The three lowest ³S levels of O⁶⁺, with the nucleus screened at κ = 0.2

Two electrons move in continuous space around a fixed nucleus of charge 8. In atomic units,
H = p₁²/2 + p₂²/2 − 8exp(−0.2r₁)/r₁ − 8exp(−0.2r₂)/r₂ + 1/r₁₂.
The ³S sector has L = 0, even parity and antisymmetry in the positions of 1 and 2. Its continuum starts at E∞, the screened 1s energy of O⁷⁺. Enclose its lowest levels E₁ ≤ E₂ ≤ E₃, relative to the binding energies Bₖ = E∞ − Eₖ, taking the bound on E₄ from a homotopy.

Bounds and the final ranges are rounded outwards (lower ends down, upper ends up), but Ritz values along the path to the nearest. Gaps, shortfalls and margins come from the printed numbers, unless stated otherwise.

The start. Dropping 1/r₁₂ leaves H(0), two electrons in −8exp(−0.2r)/r. Counting nodes in interval arithmetic gives −30.429516412 ≤ E∞ ≤ −30.429516411. Every other orbital lies above −6.6, and twice that exceeds E∞, so below E∞ one electron stays in 1s. Screening raises a level by between 0 and 1.6:
orbital | Coulomb | screened ≥ | Coulomb + 1.6
2s | −8.00000 | −6.51368 | −6.40000
3s | −3.55556 | −2.19711 | −1.95556
4s | −2.00000 | −0.80022 | −0.40000
5s | −1.28000 | −0.25764 | 0.32000
6s | −0.88889 | −0.05225 | 0.71111
There is no 7s level below −0.01.
Adding E∞, the lowest ³S levels of H(0) are at least −36.9432 (1s2s), −32.6267 (1s3s), −31.2298 (1s4s), −30.6872 (1s5s), −30.4818 (1s6s) and −30.4396 (all the rest).

The homotopy. H(t) = H(0) + t/r₁₂ increases with t, so a lower bound on a level holds for all later t. Each step picks a t at which level j is still under the known bound ρ on level j + 1, and bounds level j by Temple's inequality, Eⱼ ≥ ⟨H⟩ − σ²/(ρ − ⟨H⟩), for a function of 87 terms with variance σ². It starts from H(0)'s level 6, and rounds each bound down:
t | known | ⟨H(t)⟩ | σ² | new
0.33 | E₆ ≥ −30.4396 | −30.44094 | 1.57e-6 | E₅ ≥ −30.4422
1 | E₅ ≥ −30.4422 | −30.47151 | 3.05e-5 | E₄ ≥ −30.4726
So the index falls from 6 to 4, and that level's Ritz value at t = 1 is −30.4715.

The lowest Ritz values along the path, in the homotopy's space of 87 terms, with – for those above E∞:
t | E₁ | E₂ | E₃ | E₄ | E₅
0 | −36.9432 | −32.6266 | −31.2297 | −30.6872 | −30.4817
0.25 | −36.5722 | −32.4462 | −31.1293 | −30.6288 | −30.4503
0.5 | −36.2073 | −32.2701 | −31.0321 | −30.5733 | –
0.75 | −35.8485 | −32.0983 | −30.9382 | −30.5208 | –
1 | −35.4960 | −31.9311 | −30.8477 | −30.4715 | –

Temple and Lehmann. Take the bound on E₄ as ρ = −30.4726. No level lies between E₃ and ρ, so (H − E₃)(H + 30.4726) ≥ 0. Any ψ with ⟨H⟩ < −30.4726 and variance σ² then gives E₃ ≥ ⟨H⟩ − σ²/(−30.4726 − ⟨H⟩). Temple's bound uses the third Rayleigh–Ritz function, and Lehmann's the function that maximizes the right-hand side, among
ψ = P(Ω) exp(−8r₁ − 1.8r₂) + P(Ω − 2) exp(−12r₁ − 12r₂) − (1 ↔ 2),
where each P(n) is any polynomial of degree n in r₁, r₂, r₁₂ (absent for n < 0). The table gives the Ritz upper bound, that function's variance, the two lower bounds, and the gap from Lehmann to Ritz.
Ω | terms | Ritz | σ² | Temple | Lehmann | gap/B₃ | seconds
1 | 4 | 3.06 | 632 | – | – | – | 0.02
2 | 10 | −28.29 | 225 | – | – | – | 0.03
3 | 21 | −30.828 | 0.208 | −31.42 | −30.867 | 0.093 | 0.1
4 | 38 | −30.8439 | 0.218 | −31.44 | −30.8533 | 0.022 | 0.2
5 | 63 | −30.84744 | 0.0134 | −30.884 | −30.84793 | 0.0012 | 0.6
6 | 97 | −30.847647 | 0.00241 | −30.8541 | −30.847721 | 1.8e-4 | 2
7 | 142 | −30.8476690 | 1.57e-4 | −30.84809 | −30.8476770 | 1.9e-5 | 3
8 | 199 | −30.84767032 | 1.83e-5 | −30.847720 | −30.84767129 | 2.3e-6 | 7
Up to Ω = 2 the Ritz value exceeds −30.4726, so no lower bound is given. At Ω = 3, by the unrounded values, Lehmann gives up about 0.0014 in ⟨H⟩ to cut σ² from 0.208 to 0.0138. Interval arithmetic certifies −30.84767129 ≤ E₃ ≤ −30.84767032, and the upper bound gives the scale B₃ ≈ 0.4182.

A certificate of 10 terms:
ψ = (1 − 6.88r₂ − 0.112r₁₂ + 8.4r₂² + 0.08r₁₂² − 1.97r₂³ − 0.016r₁₂³ − 0.235r₂⁴) exp(−8r₁ − 1.8r₂) + (0.62r₂ + 3.97r₂²) exp(−12r₁ − 12r₂) − (1 ↔ 2)
has ⟨H⟩ ≈ −30.8389 and σ² ≈ 0.00755. Subtracting 0.00755/0.3663 gives E₃ ≥ −30.860, which is 0.029 B₃ short of the upper bound. Refitting without each term in turn, with unrounded coefficients, multiplies the shortfall by 5.2, 9.7, 3.0, 7.6, 2.1, 2.5, 1.5, 2.0, 1.6, 1.4.

Where the slack in E₃ is. By quadrature, each range of the larger distance holds these shares of the Ritz function's probability and variance:
max(r₁, r₂) | probability at Ω = 6 | σ² at Ω = 3 | σ² at Ω = 6
below 0.06 | < 0.1% | 6.9% | 35.9%
0.06 to 0.5 | 1.3% | 69.9% | 50.9%
0.5 to 4 | 57.3% | 19.7% | 11.1%
4 to 9 | 41.4% | 3.5% | 2.0%
above 9 | < 0.1% | < 0.1% | 0.1%

Level 2. The lower bound on E₃, rounded down, now serves as ρ = −30.85, with
ψ = P(Ω) exp(−8r₁ − 2.3r₂) + P(Ω − 2) exp(−12r₁ − 12r₂) − (1 ↔ 2).
Ω | terms | Ritz | σ² | Temple | Lehmann | gap/B₂ | seconds
1 | 4 | −29.7 | 214 | – | – | – | 0.02
2 | 10 | −31.9302 | 0.0788 | −32.004 | −31.944 | 0.0092 | 0.03
3 | 21 | −31.9307 | 0.0313 | −31.960 | −31.9332 | 0.0017 | 0.1
4 | 38 | −31.931056 | 3.86e-4 | −31.93142 | −31.93128 | 1.5e-4 | 0.2
5 | 63 | −31.931057 | 1.49e-4 | −31.93120 | −31.931107 | 3.3e-5 | 0.6
6 | 97 | −31.931058 | 3.20e-5 | −31.931088 | −31.931069 | 7.3e-6 | 2
7 | 142 | −31.93105828 | 5.25e-6 | −31.9310632 | −31.9310597 | 9.5e-7 | 4
Up to Ω = 1 the Ritz value exceeds −30.85, so no lower bound is given. At Ω = 2, by the unrounded values, Lehmann gives up about 7.8e-4 in ⟨H⟩ to cut σ² from 0.0788 to 0.0153. So −31.9310597 ≤ E₂ ≤ −31.93105828, and the upper bound gives the scale B₂ ≈ 1.502.

A certificate of 9 terms:
ψ = (1 − 5.8r₂ − 0.13r₁₂ + 5.6r₂² + 0.084r₁₂² − 0.79r₂³ − 0.014r₁₂³ + 0.16r₂⁴) exp(−8r₁ − 2.3r₂) + (1.3r₂r₁₂) exp(−12r₁ − 12r₂) − (1 ↔ 2)
has ⟨H⟩ ≈ −31.93061 and σ² ≈ 0.00528. Subtracting 0.00528/1.08061 gives E₂ ≥ −31.9355, which is 0.0030 B₂ short of the upper bound. Refitted without each term in turn, the shortfall grows by factors of 43, 55, 4.0, 25, 2.1, 1.6, 1.3, 1.2, 1.7.

What mattered for E₂. With the space at Ω = 6 restricted in one way at a time, the unrounded bounds lie this far from the unrounded Ritz value at Ω = 7, in units of B₂:
restriction | terms | Ritz above | Lehmann below
full space | 97 | 3.1e-8 | 7.1e-6
without exp(−12r₁ − 12r₂) | 84 | 2.9e-7 | 4.4e-5
no r₁₂ in P | 34 | 2.6e-4 | 0.0076
even powers of r₁₂ in P | 58 | 2.6e-5 | 0.0033
P linear in r₁₂ | 59 | 3.7e-6 | 5.7e-4
P quadratic in r₁₂ | 76 | 1.6e-7 | 4.1e-5

Level 1. The lower bound on E₂, rounded down, now serves as ρ = −31.94, with
ψ = P(Ω) exp(−8r₁ − 4.5r₂) + P(Ω − 2) exp(−12r₁ − 12r₂) − (1 ↔ 2).
Ω | terms | Ritz | σ² | Temple | Lehmann | gap/B₁ | seconds
0 | 1 | −30.4 | 548 | – | – | – | 0.02
1 | 4 | −35.34 | 11.0 | −38.6 | −35.90 | 0.11 | 0.03
2 | 10 | −35.490 | 0.587 | −35.66 | −35.504 | 0.0028 | 0.05
3 | 21 | −35.49584 | 0.0277 | −35.5037 | −35.49616 | 6.3e-5 | 0.2
4 | 38 | −35.495992 | 4.43e-4 | −35.49612 | −35.496007 | 3.0e-6 | 0.3
Up to Ω = 0 the Ritz value exceeds −31.94, so no lower bound is given. At Ω = 2, by the unrounded values, Lehmann gives up about 0.014 in ⟨H⟩ to cut σ² from 0.587 to 0.0967. So −35.496007 ≤ E₁ ≤ −35.495992, and the upper bound gives the scale B₁ ≈ 5.066.

A certificate of 8 terms:
ψ = (1 − 3.62r₂ − 0.138r₁ + 0.451r₁r₂ − 0.444r₂r₁₂ − 0.367r₁r₁₂ + 0.159r₁₂² − 2.48r₂³) exp(−8r₁ − 4.5r₂) − (1 ↔ 2)
has ⟨H⟩ ≈ −35.49523 and σ² ≈ 0.00704. Subtracting 0.00704/3.55523 gives E₁ ≥ −35.4973, which is 2.6e-4 B₁ short of the upper bound. Refitted without each term in turn, the shortfall grows by factors of 62, 200, 1.5, 3.4, 12, 5.0, 4.4, 160.

Uncertified moments of three trial functions for E₁, where a cusp is the mean logarithmic slope of ψ at contact:
function | Ritz, Ω = 2 | Lehmann, Ω = 2 | Ritz, Ω = 4
⟨r₁⟩ = ⟨r₂⟩ | 0.4944 | 0.4803 | 0.5003
⟨r₁₂⟩ | 0.8325 | 0.8057 | 0.8439
⟨1/r₁₂⟩ | 1.407 | 1.451 | 1.398
cusp in r₁ (Kato's value: −8) | −7.967 | −7.996 | −8.000

What the starting level buys:
start at t = 0 | steps in t | E₄ ≥ | margin over E₃'s upper bound, in B₃
E₄ ≥ −30.6872 | none | −30.6872 | 0.38
E₅ ≥ −30.4818 | 0.92 | −30.4924 | 0.85
E₆ ≥ −30.4396 | 0.33, 1 | −30.4726 | 0.90

What follows. One unit of energy is about 27.211 eV, and the approximate values come from the lower ends. The last 2 columns show how far each lower bound falls short of the best upper one, divided by that level's scale.
k | Bₖ | ≈ Bₖ in eV | H(0) | Lehmann
1 | 5.066475 to 5.066491 | 138 | 0.29 | 3.0e-6
2 | 1.50154186 to 1.50154329 | 40.9 | 0.46 | 9.5e-7
3 | 0.41815390 to 0.41815488 | 11.4 | 0.91 | 2.3e-6
The fourth ³S level is bound by at most 0.044.